# A lower bound for every wave function made of electron pairs in fixed orbitals: 6 electrons in 9 orbitals of the molecule NNC[SiH3]

The molecule CH₈N₂Si (SMILES NNC[SiH3], with its heavy atoms numbered from the left). Bond lengths in Å: N2–H7 1.02; C–H8 1.10. We keep 6 electrons in 9 localized RHF/cc-pVDZ orbitals, and freeze the other 36. Filled in the mean field: 1 = σ(N2–H7), 2 = σ(C–H8), 3 = sp(N2). Empty: 4 = σ*(N2–H7), 5 = σ*(C–H8), 6 = outer sp(N2), 7 = outer σ(C–N2–H7), 8 = outer π(N2–H7), 9 = outer hybrid(C) − sp(H7) − sp(H8). Outer orbitals lie beyond the valence shells. Only h_pp and the Coulomb and exchange integrals are kept, as no others matter below.

H = Σ h_pq E_pq + ½ Σ (pq|rs) (E_pq E_rs − δ_qr E_ps), where E_pq = a†_p↑ a_q↑ + a†_p↓ a_q↓. It is defined by these rounded integrals, in units of 5 millihartree, with h_pq = h_qp and (pq|rs) = (qp|rs) = (rs|pq). Any others are zero.
h11 = −615, h22 = −472, h33 = −556, h44 = −405, h55 = −301, h66 = −292, h77 = −246, h88 = −228, h99 = −181
(11|11) = 156, (11|22) = 46, (11|33) = 106, (11|44) = 136, (11|55) = 48, (11|66) = 97, (11|77) = 104, (11|88) = 118, (11|99) = 58, (22|22) = 138, (22|33) = 54, (22|44) = 45, (22|55) = 126, (22|66) = 51, (22|77) = 65, (22|88) = 55, (22|99) = 94, (33|33) = 145, (33|44) = 101, (33|55) = 54, (33|66) = 123, (33|77) = 97, (33|88) = 111, (33|99) = 58, (44|44) = 133, (44|55) = 47, (44|66) = 94, (44|77) = 93, (44|88) = 106, (44|99) = 55, (55|55) = 126, (55|66) = 51, (55|77) = 64, (55|88) = 55, (55|99) = 87, (66|66) = 113, (66|77) = 86, (66|88) = 97, (66|99) = 54, (77|77) = 90, (77|88) = 95, (77|99) = 63, (88|88) = 114, (88|99) = 59, (99|99) = 77
(13|13) = 8, (14|14) = 34, (15|15) = 1, (16|16) = 3, (17|17) = 15, (18|18) = 17, (19|19) = 4, (25|25) = 30, (27|27) = 6, (28|28) = 1, (29|29) = 15, (34|34) = 6, (35|35) = 1, (36|36) = 28, (37|37) = 10, (38|38) = 14, (39|39) = 2, (46|46) = 5, (47|47) = 6, (48|48) = 6, (49|49) = 2, (57|57) = 2, (59|59) = 7, (67|67) = 4, (68|68) = 4, (69|69) = 1, (78|78) = 3, (79|79) = 11, (89|89) = 2

Proved bounds are rounded outwards, the gaps between them come from the printed numbers, and a number after “at most” is rounded up. Means, estimates and other approximate numbers below are rounded one at a time, so a list of them can miss its exact total in the last digit, and one that shows as zero may just be small.

Let E be the lowest energy of 6 electrons among states in which each of these orbitals is either empty or doubly occupied (seniority zero). They include perfect pairing, the antisymmetrized geminal power and pair coupled cluster in these orbitals, so a lower bound on E limits the expectation value of H in any of those wave functions.

## Pairs as hard-core bosons

Let b_p = a_p↓ a_p↑ and N_p = b_p†b_p, which is 0 or 1. The b of different orbitals commute, and b_p b_p† = 1 − N_p. On these states
H = Σ_p (2 h_pp + (pp|pp)) N_p + Σ_{p<q} (4 (pp|qq) − 2 K_pq) N_p N_q + Σ_{p<q} K_pq (b_p†b_q + b_q†b_p),
with K_pq = (pq|pq). Count departures from the mean-field state Φ by x_i = 1 − N_i for its filled orbitals and x_a = N_a for its empty ones. Then the first two sums are
D = −2039 + 482 x1 + 406 x2 + 343 x3 + 371 x4 + 372 x5 + 551 x6 + 600 x7 + 730 x8 + 513 x9 + 184 x1x2 + 408 x1x3 − 476 x1x4 − 190 x1x5 − 382 x1x6 − 386 x1x7 − 438 x1x8 − 224 x1x9 + 216 x2x3 − 180 x2x4 − 444 x2x5 − 204 x2x6 − 248 x2x7 − 218 x2x8 − 346 x2x9 − 392 x3x4 − 214 x3x5 − 436 x3x6 − 368 x3x7 − 416 x3x8 − 228 x3x9 + 188 x4x5 + 366 x4x6 + 360 x4x7 + 412 x4x8 + 216 x4x9 + 204 x5x6 + 252 x5x7 + 220 x5x8 + 334 x5x9 + 336 x6x7 + 380 x6x8 + 214 x6x9 + 374 x7x8 + 230 x7x9 + 232 x8x9

## A trial state

Moving a pair from i to a raises D by some Δ. If that were the only excitation, it would have the amplitude −t, with t = K/(Δ/2 + √(Δ²/4 + K²)), and would lower the energy by K t. These are the main ones. Of the 16 excitations with a nonzero K, we keep only the ten with the largest t.

| i → a | K | Δ | t | K t |
| --- | --- | --- | --- | --- |
| 1 → 4 | 34 | 377 | 0.0895 | 3.04 |
| 1 → 7 | 15 | 696 | 0.0215 | 0.32 |
| 1 → 8 | 17 | 774 | 0.022 | 0.37 |
| 2 → 5 | 30 | 334 | 0.089 | 2.67 |
| 2 → 7 | 6 | 758 | 0.008 | 0.05 |
| 2 → 9 | 15 | 573 | 0.026 | 0.39 |
| 3 → 4 | 6 | 322 | 0.019 | 0.11 |
| 3 → 6 | 28 | 458 | 0.061 | 1.71 |
| 3 → 7 | 10 | 575 | 0.017 | 0.17 |
| 3 → 8 | 14 | 657 | 0.0213 | 0.30 |

Tuning the amplitudes numerically for the lowest energy gives
ψ = exp(−0.09 b4†b1 − 0.02 b7†b1 − 0.02 b8†b1 − 0.09 b5†b2 − 0.01 b7†b2 − 0.02 b9†b2 − 0.01 b4†b3 − 0.06 b6†b3 − 0.02 b7†b3 − 0.02 b8†b3) Φ.
Summing exactly over its 51 configurations gives ⟨x⟩ ≈ (0.009, 0.009, 0.004, 0.008, 0.008, 0.004, 0.001, 0.001, 0.000). D has the mean −2030.24 and the hops −17.68, both rounded up, so E ≤ −2047.92.

## A nearly linear bound on D

The squares will need a positive multiple of each x, so first get rid of most of D's products. They are large, but they are nearly those of the square of the total charge. With y_i = −x_i and y_a = x_a, the sum Σ y is zero, so we may subtract (Σ λ_p y_p)(Σ y). That takes λ_p + λ_q from the coefficient of each y_p y_q, and λ_p from that of x_p, as x² = x. If every y_p y_q had the same coefficient, taking each λ to be half of it would remove them all. In general we tune the λ numerically for the best final bound, together with the bounds on the products that remain. That tuning allows the square of any combination of the b, or of the b†, and not only the simpler squares in the next section. Tuning the λ, with general squares and nothing rounded, reaches a lower bound of about −2048.32 (computed, not proved). With
λ = (182, 2, 214, 178, 8, 196, 170, 204, 28),
D = −2039 + 300 x1 + 404 x2 + 129 x3 + 193 x4 + 364 x5 + 355 x6 + 430 x7 + 526 x8 + 485 x9 + 12 x1x3 − 116 x1x4 − 4 x1x6 − 34 x1x7 − 52 x1x8 − 14 x1x9 − 434 x2x5 − 6 x2x6 − 76 x2x7 − 12 x2x8 − 316 x2x9 + 8 x3x5 − 26 x3x6 + 16 x3x7 + 2 x3x8 + 14 x3x9 + 2 x4x5 − 8 x4x6 + 12 x4x7 + 30 x4x8 + 10 x4x9 + 74 x5x7 + 8 x5x8 + 298 x5x9 − 30 x6x7 − 20 x6x8 − 10 x6x9 + 32 x7x9
Keep each positive product k_ia x_i x_a whose filled and empty orbitals are joined by a hop, and drop the other positive products. Bound each negative one by its own x, using x_p (1 − x_q) ≥ 0:
−116 x1x4 ≥ −116 x4, −4 x1x6 ≥ −4 x6, −34 x1x7 ≥ −34 x7, −52 x1x8 ≥ −52 x8, −14 x1x9 ≥ −14 x9, −434 x2x5 ≥ −434 x5, −6 x2x6 ≥ −6 x6, −76 x2x7 ≥ −76 x7, −12 x2x8 ≥ −12 x8, −316 x2x9 ≥ −316 x9, −26 x3x6 ≥ −26 x6, −8 x4x6 ≥ −8 x6, −30 x6x7 ≥ −30 x7, −20 x6x8 ≥ −20 x8, −10 x6x9 ≥ −10 x9
That leaves
D ≥ −2039 + 300 x1 + 404 x2 + 129 x3 + 77 x4 − 70 x5 + 311 x6 + 290 x7 + 442 x8 + 145 x9 + 8 x3x5 + 16 x3x7 + 2 x3x8 + 14 x3x9

## Squares that vanish to first order

To first order in its amplitudes, a state like ψ is annihilated by B_i = b_i† + Σ_a t_ia b_a† and by B_a = b_a + Σ_i t_ia b_i. Subtract Σ z_p B_p†B_p from H. Subtract the square of b_i†b_a + t_ia too, with the weight k_ia, which uses up a kept product and costs k_ia t_ia². That removes the hop between i and a exactly if t_ia = K_ia/(z_i + z_a + k_ia). The squares of the B also contain z_p x_p + r_p (1 − x_p), where r_p = Σ_q z_q t_pq², which we round up, and the r are what lowers the bound. A hop c between two filled or two empty orbitals becomes a square when |c| (x_p + x_q) is added, so that is taken from the x too. The z should be as large as all this allows. Subtracting μ Σ y trades the filled orbitals' coefficients against the empty ones'. The numerically tuned value μ = −100 leaves room for
z = (195, 304, 24.4, 160.9, 24.3, 397.3, 365.2, 527.7, 223.4)
B1 = b1† + (34/355.9) b4† + (1/219.3) b5† + (3/592.3) b6† + (15/560.2) b7† + (17/722.7) b8† + (4/418.4) b9†
B2 = b2† + (30/328.3) b5† + (6/669.2) b7† + (1/831.7) b8† + (15/527.4) b9†
B3 = b3† + (6/185.3) b4† + (1/56.7) b5† + (28/421.7) b6† + (10/405.6) b7† + (14/554.1) b8† + (2/261.8) b9†
B4 = b4 + (34/355.9) b1 + (6/185.3) b3
B5 = b5 + (1/219.3) b1 + (30/328.3) b2 + (1/56.7) b3
B6 = b6 + (3/592.3) b1 + (28/421.7) b3
B7 = b7 + (15/560.2) b1 + (6/669.2) b2 + (10/405.6) b3
B8 = b8 + (17/722.7) b1 + (1/831.7) b2 + (14/554.1) b3
B9 = b9 + (4/418.4) b1 + (15/527.4) b2 + (2/261.8) b3

The squares' cross terms also change the hops between two filled or two empty orbitals, to c = K_pq − Σ_s z_s t_ps t_qs. The table below adds up their unrounded sizes for each orbital, and rounds up. The c are about
−0.17 for 1–2, 6.80 for 1–3, −0.18 for 2–3, −0.10 for 4–5, 4.85 for 4–6, 5.48 for 4–7, 5.54 for 4–8, 1.82 for 4–9, −0.03 for 5–6, 1.72 for 5–7, −0.07 for 5–8, 6.20 for 5–9, 3.93 for 6–7, 3.94 for 6–8, 0.98 for 6–9, 2.86 for 7–8, 10.87 for 7–9, 1.94 for 8–9

| orbital | coefficient of x, with μ | z | r | sizes of its leftover hops | what is left |
| --- | --- | --- | --- | --- | --- |
| 1 | 200 | 195 | 2.054 | 6.97 | 0.084 |
| 2 | 304 | 304 | 0.414 | 0.36 | 0.054 |
| 3 | 29 | 24.4 | 2.5 | 6.99 | 0.11 |
| 4 | 177 | 160.9 | 1.806 | 17.8 | 0.106 |
| 5 | 30 | 24.3 | 2.551 | 8.12 | 0.131 |
| 6 | 411 | 397.3 | 0.113 | 13.74 | 0.073 |
| 7 | 390 | 365.2 | 0.18 | 24.86 | 0.12 |
| 8 | 542 | 527.7 | 0.124 | 14.35 | 0.074 |
| 9 | 245 | 223.4 | 0.266 | 21.81 | 0.056 |

No leftover is negative. The terms k t² add up to at most 0.015. Hence E ≥ −2039 − 2.054 − 0.414 − 2.5 − 1.806 − 2.551 − 0.113 − 0.18 − 0.124 − 0.266 − 0.015 = −2049.023.

The lower bound is at most 1.11 below the upper bound. Evaluating each nonnegative part in ψ shows where that slack lies.

| part | slack |
| --- | --- |
| the squares for the filled orbitals | 0.10 |
| the squares for the empty orbitals | 0.22 |
| the squares for the leftover hops | 0.52 |
| the squares of the b_i†b_a + t | 0.00 |
| the products that were dropped or bounded | 0.24 |
| the leftover terms in x, and rounding | 0.01 |
| rounding of the total and of the rows above | 0.02 |

## Putting the other hops to work

A hop K between two filled or two empty orbitals was paid for by the plain square of b_p + b_q or its adjoint, which doesn't vanish on ψ. Use the square of B_p + B_q instead. It pays for part of the main hops as well, and should win back up to about K Σ_s (t_ps + t_qs)².

| hop | K | estimated gain |
| --- | --- | --- |
| 1–3 | 8 | 0.22 |
| 4–6 | 5 | 0.10 |
| 4–7 | 6 | 0.11 |
| 4–8 | 6 | 0.10 |
| 4–9 | 2 | 0.03 |
| 5–7 | 2 | 0.03 |
| 5–9 | 7 | 0.11 |
| 6–7 | 4 | 0.04 |
| 6–8 | 4 | 0.04 |
| 6–9 | 1 | 0.01 |
| 7–8 | 3 | 0.02 |
| 7–9 | 11 | 0.04 |
| 8–9 | 2 | 0.01 |

Do this for 1–3, 4–6, 4–7, 4–8, 4–9, 5–7, 5–9, 6–7, 6–8, 7–8 and 7–9, and skip any hop whose estimate is under 5% of the largest. So subtract Σ Z_pq B_p†B_q, where the matrix Z has z on its diagonal and these K off it, and is positive definite. The amplitudes must now solve Σ_j Z_ij t_ja + Σ_b t_ib Z_ba + k_ia t_ia = K_ia, and r_p = Σ t_pq Z_qs t_sp. With μ = −99, take
z = (201.7, 305, 31, 176.3, 30.2, 408.7, 388, 538.4, 240.2)
B1 = b1† + 0.0887 b4† + 0.0034 b5† + 0.0031 b6† + 0.024 b7† + 0.0219 b8† + 0.0079 b9†
B2 = b2† − 0.0002 b4† + 0.0889 b5† + 0.008 b7† + 0.0012 b8† + 0.0262 b9†
B3 = b3† + 0.0227 b4† + 0.0129 b5† + 0.063 b6† + 0.0213 b7† + 0.0234 b8† + 0.0055 b9†
B4 = b4 + 0.0887 b1 − 0.0002 b2 + 0.0227 b3
B5 = b5 + 0.0034 b1 + 0.0889 b2 + 0.0129 b3
B6 = b6 + 0.0031 b1 + 0.063 b3
B7 = b7 + 0.024 b1 + 0.008 b2 + 0.0213 b3
B8 = b8 + 0.0219 b1 + 0.0012 b2 + 0.0234 b3
B9 = b9 + 0.0079 b1 + 0.0262 b2 + 0.0055 b3

The squares' cross terms also change the hops between two filled or two empty orbitals, to c = K_pq − Z_pq − Σ t_ps Z_su t_uq. The table below adds up their unrounded sizes for each orbital, and rounds up. The c are about
−0.17 for 1–2, −1.00 for 1–3, −0.17 for 2–3, −0.07 for 4–5, −0.15 for 4–6, −0.46 for 4–7, −0.43 for 4–8, −0.15 for 4–9, −0.03 for 5–6, −0.24 for 5–7, −0.06 for 5–8, −0.72 for 5–9, −0.07 for 6–7, −0.07 for 6–8, 0.98 for 6–9, −0.13 for 7–8, −0.11 for 7–9, 1.95 for 8–9

| orbital | coefficient of x, with μ | z | r | sizes of its leftover hops | what is left |
| --- | --- | --- | --- | --- | --- |
| 1 | 201 | 201.7 | 1.952 | 1.18 | 0.072 |
| 2 | 305 | 305 | 0.47 | 0.35 | 0.12 |
| 3 | 30 | 31 | 2.254 | 1.18 | 0.074 |
| 4 | 176 | 176.3 | 1.636 | 1.27 | 0.066 |
| 5 | 29 | 30.2 | 2.419 | 1.13 | 0.089 |
| 6 | 410 | 408.7 | 0.129 | 1.3 | 0.129 |
| 7 | 389 | 388 | 0.158 | 1.02 | 0.138 |
| 8 | 541 | 538.4 | 0.123 | 2.65 | 0.073 |
| 9 | 244 | 240.2 | 0.224 | 3.91 | 0.114 |

No leftover is negative. Rounding the amplitudes leaves hops between filled and empty orbitals whose sizes add up to at most 0.221. The terms k t² add up to at most 0.011. Hence E ≥ −2039 − 1.952 − 0.47 − 2.254 − 1.636 − 2.419 − 0.129 − 0.158 − 0.123 − 0.224 − 0.221 − 0.011 = −2048.597.

The lower bound is at most 0.68 below the upper bound. Evaluating each nonnegative part in ψ shows where that slack lies.

| part | slack |
| --- | --- |
| the squares for the filled orbitals | 0.06 |
| the squares for the empty orbitals | 0.10 |
| the squares for the leftover hops | 0.04 |
| the squares of the b_i†b_a + t | 0.00 |
| the products that were dropped or bounded | 0.24 |
| the leftover terms in x, and rounding | 0.24 |

## Testing a natural-orbital functional

Piris's functional PNOF7 prescribes the means of x_p x_q and b_p†b_q directly, without a wave function. Pair the orbitals as 1–4, 2–5 and 3–6, and let φ_p = √(⟨x_p⟩(1 − ⟨x_p⟩)). The two orbitals of a pair are excited together, with ⟨b_i†b_a⟩ = −φ_i. Orbitals of different pairs are excited independently, and yet have ⟨b_p†b_q⟩ = −φ_p φ_q. With ⟨x⟩ = 0.009, 0.008 and 0.004 for the pairs, which is near its minimum, and 0 for any other orbital, its energy is about −2046.69. That is above the proved bound, so this test doesn't rule these means out.

## Result

So, rounding outwards, −2048.60 ≤ E ≤ −2047.92 is proved for this Hamiltonian. The window is 0.68 wide (about 3.4 millihartree), against the 8.92 by which the upper bound lies below the mean-field determinant. Diagonalizing in floating point gives E ≈ −2048.00, which isn't part of the proof.